Stability against breakup of charges (+1, −2, +3, −1, −1) of masses (10, 10, 2, 1, 1) in a plane

Five point charges move in a continuous plane, with H = Σ pᵢ²/2mᵢ + Σᵢ<ⱼ qᵢqⱼ/rᵢⱼ and ħ = 1. Particles 1 to 5 have charges +1, −2, +3, −1, −1 and masses 10, 10, 2, 1, 1. E is the bottom of the spectrum, at zero total momentum, with identical particles symmetric in space. Labels such as 12 name groups of particles. Is there a bound state, and by how much?

All bounds are rounded outwards (lower ones down, upper ones up). Percentages come from the printed numbers and, except the first trial function's, are rounded down.

By the HVZ theorem the continuum starts at the lowest breakup into two fragments. A trial energy proves binding only against lower bounds on those. A fragment with no attraction counts as 0, and a pair with attraction −g/r and ν = 1/mᵢ + 1/mⱼ has −2g²/ν. Triples are bounded below by a verified local energy (Barta) or by their pairs, and quadruples by a splitting into triples. Upper bounds come from Gaussians or from their own breakups. Rounded outwards:
12: g = 2, ν = 0.2, energy −40
14, 15: g = 1, ν = 1.1, energy [−1.819, −1.818]
23: g = 6, ν = 0.6, energy −120
34, 35: g = 3, ν = 1.5, energy −12
123: [−120.192, −120.000], not shown to be below its pair 23
124, 125: [−40.060, −40.000], not shown to be below its pair 12
134, 135: [−12.022, −12.000], not shown to be below its pair 34
145: [−2.043, −2.029], at least 11% below its pair 14
234, 235: [−122.654, −121.923], at least 1.6% below its pair 23
345: [−19.884, −19.822], at least 65% below its pair 34
1234, 1235: [−124.624, −122.289]
1245: [−40.059, −40.000]
1345: [−19.955, −19.822]
2345: [−122.956, −122.161]

The breakups, up to symmetry, are:
fragments | their charges | energy
234 + 15 | 0, 0 | [−124.473, −123.741]
1234 + 5 | +1, −1 | [−124.624, −122.289]
2345 + 1 | −1, +1 | [−122.956, −122.161]
145 + 23 | −1, +1 | [−122.043, −122.029]
123 + 45 | +2, −2 | [−120.192, −120.000]
345 + 12 | +1, −1 | [−59.884, −59.822]
124 + 35 | −2, +2 | [−52.060, −52.000]
1245 + 3 | −3, +3 | [−40.059, −40.000]
1345 + 2 | +2, −2 | [−19.955, −19.822]
134 + 25 | +3, −3 | [−12.022, −12.000]
245 + 13 | −4, +4 | 0
The threshold is in [−124.624, −123.741]. If the lowest breakup has oppositely charged fragments, their 1/r tail binds them. So it's enough to get below the breakups whose fragments aren't oppositely charged, which lie at or above −124.473 (234 + 15).

A first trial function is exp(−Σ aᵢⱼrᵢⱼ²), with a₁₂ = 1.1, a₁₄ = a₁₅ = 1.1, a₂₃ = 160, a₃₄ = a₃₅ = 0.25 and the rest zero. Its kinetic energy is Σaν ≈ (1.1 × 0.2 + 2 × 1.1 × 1.1 + 160 × 0.6 + 2 × 0.25 × 1.5) ≈ 99.4. Each ⟨1/r⟩ is √(2π/Ω), where Ω is the pair's resistance in a network of conductances aᵢⱼ: Ω₁₂ = 0.6638, Ω₁₃ = 0.6667, Ω₁₄ = Ω₁₅ = 0.7636, Ω₂₃ = 0.006238, Ω₂₄ = Ω₂₅ = 1.182, Ω₃₄ = Ω₃₅ = 1.183, Ω₄₅ = 1.481. The potential energy is −2 × 3.077 + 3 × 3.070 − 2 × 2.869 − 6 × 31.74 + 4 × 2.306 − 6 × 2.305 + 2.060 ≈ −195.7. The total, about −96.3, is 23% short of −124.624.

Sums of such Gaussians, symmetrized and with every aᵢⱼ locally optimized as a random search adds terms, under a growing cap on their widths, give in ball arithmetic the upper bounds U. Margins are relative, and rounded down.
Gaussians | U | margin below −124.624 | below −123.741 (no proof) | seconds
1 | −97.2 | −22.1% | −21.5% | 0.03
4 | −122.4 | −1.79% | −1.09% | 0.2
12 | −123.6 | −0.822% | −0.114% | 0.7
35 | −124.263 | −0.290% | 0.421% | 1.7
100 | −124.400 | −0.180% | 0.532% | 4.8
300 | −124.423 | −0.162% | 0.551% | 28

The best U is 0.68 below the fragments' own upper bound, but two upper bounds prove nothing. Binding stays unproved until 234 + 15 can be shown to lie above −124.423. A separate splitting of H into triples gives E ≥ −129.77, so the binding energy is at most 6.03.

In the last trial state (⟨1/r⟩ is rounded so as to raise the energy, and ⟨r⟩ is uncertified):
pairs | qᵢqⱼ | ⟨1/r⟩ | ⟨r⟩ | ⟨r⟩ of the pair alone
12 | −2 | 2.2548 | 0.633 | 0.0500
13 | +3 | 2.1522 | 0.635 | –
14, 15 | −1 | 3.1452 | 0.616 | 0.550
23 | −6 | 39.913 | 0.0502 | 0.0500
24, 25 | +2 | 3.1422 | 0.604 | –
34, 35 | −3 | 3.2439 | 0.606 | 0.250
45 | +1 | 1.8731 | 0.843 | –